Two bosons and an impurity in a one-dimensional trap

Two identical bosons A of mass 1 and an atom B of mass 4 move on a continuous line, each in a harmonic trap with ħ = ω = 1. Pairs repel by gδ(x − x′), with g(AA) = 0.5 and g(AB) = 2. E is the lowest level of odd parity of the internal motion, without the centre of mass's ½.

Bounds are rounded outwards (lower ones down, upper ones up). Gaps come from the printed numbers.

In mass-scaled coordinates this is a plane oscillator, where a pair of reduced mass μ makes a δ line of strength γ = g√μ: 0.5√(1/2) = 0.35355 for AA and 2√(4/5) = 1.7889 for AB. Each ordering fills a wedge of angle φ, with cos²φ = (1/2) × (4/5)/1² = 2/5 (50.768°) for AAB and cos²φ = (4/5) × (4/5)/4² = 1/25 (78.463°) for ABA. Free levels are 2, 4, 4, 6, 6, 6, 8, 8, …, and hard cores on all three pairs give 1 + 180°/50.768° in AAB, so 2 ≤ E ≤ 4.546.

In the free state with (1, 0) quanta along and across AA, √π V = 0.35355 + 2 × 1.7889 × 2/5 ≈ 1.785, so first order estimates 2 + 1.785/√π = 3.007.

Weinstein weakens each line by letting it act on only n Hermite modes. With G their free resolvent, each negative eigenvalue of 1/γ + G(ε) is a level lifted above ε. Take ε = 2.64 and the mode x exp(−x²/2), which leaves 1.14 for the motion across. On one line G = Γ(−0.32)/2Γ(0.18) = −0.4052. Between lines whose directions differ by θ, √π G = Σⱼ C(2j, j) 4⁻ʲ cos²ʲ⁻¹θ (cos²θ − 2j sin²θ)/(2j + 2 − ε):
AA and AB, θ = 50.768°: √(2/5) × [−1/0.64 − (2/5)/1.36 − (3/10)/3.36 − (4/25)/5.36 − (77/1000)/7.36 + …], so the whole series gives G = −0.7109
AB and the other AB, θ = 180° − 78.463°: −√(1/25) × [−1/0.64 − (47/50)/1.36 − (57/1000)/3.36 − 0.00286/5.36 − 0.000134/7.36 + …], so G = 0.2563.
On AA and the normalized sum of the AB modes (whose coupling to AA gains √2), 1/γ + G = [[2.8284 − 0.4052, −1.0054], [−1.0054, 0.5590 − 0.4052 + 0.2563]], with eigenvalues −0.0060 and 2.84. Of one free level under 2.64, none can stay, so E ≥ 2.64. At 2.69, [[2.497, −0.955], [−0.955, 0.474]] lifts zero of one, too few.

Rayleigh–Ritz with polynomials in each wedge's polar coordinates gives upper bounds. Gaps are relative to the shift from 2, about 0.649.
n | trial functions | lower | upper | gap | time
1 | 4 | 2.642 | 2.740 | 15% | 40 ms
2 | 12 | 2.6487 | 2.6501 | 0.22% | 50 ms
4 | 40 | 2.649331 | 2.649429 | 0.015% | 50 ms
8 | 84 | 2.649410 | 2.649426 | 0.0025% | 80 ms
16 | 180 | 2.6494227 | 2.6494252 | 0.00039% | 0.16 s
32 | 288 | 2.64942470 | 2.64942512 | 6.5×10⁻⁵% | 0.58 s
So 2.64942470 ≤ E ≤ 2.64942512. Eight modes give 2.423 without AA (whose trial ⟨V⟩ is 0.201) and 2.174 without AB (whose trial ⟨V⟩ is 0.231).

The same methods enclose the other low levels of this symmetry.
level | free | bounds (lower at n = 8) | all cores hard
second | 4 | [4.569710, 4.569753] | 1 + 360°/78.463° ≈ 5.588 in ABA
third | 4 | [4.803723, 4.803726] | 3 + 180°/50.768° ≈ 6.546 in AAB
fourth | 6 | [6.187018, 6.187019] | 3 + 360°/78.463° ≈ 7.588 in ABA
fifth | 6 | [6.517995, 6.518087] | 1 + 360°/50.768° ≈ 8.091 in AAB
sixth | 6 | [6.765352, 6.765359] | 5 + 180°/50.768° ≈ 8.546 in AAB

Scaling all couplings:
g(AA), g(AB) | lower at n = 16 | upper
0.05, 0.2 | 2.0952876 | 2.0952878
0.25, 1 | 2.3927605 | 2.3927612
1, 4 | 2.9878084 | 2.9878153
5, 20 | 3.914330 | 3.914341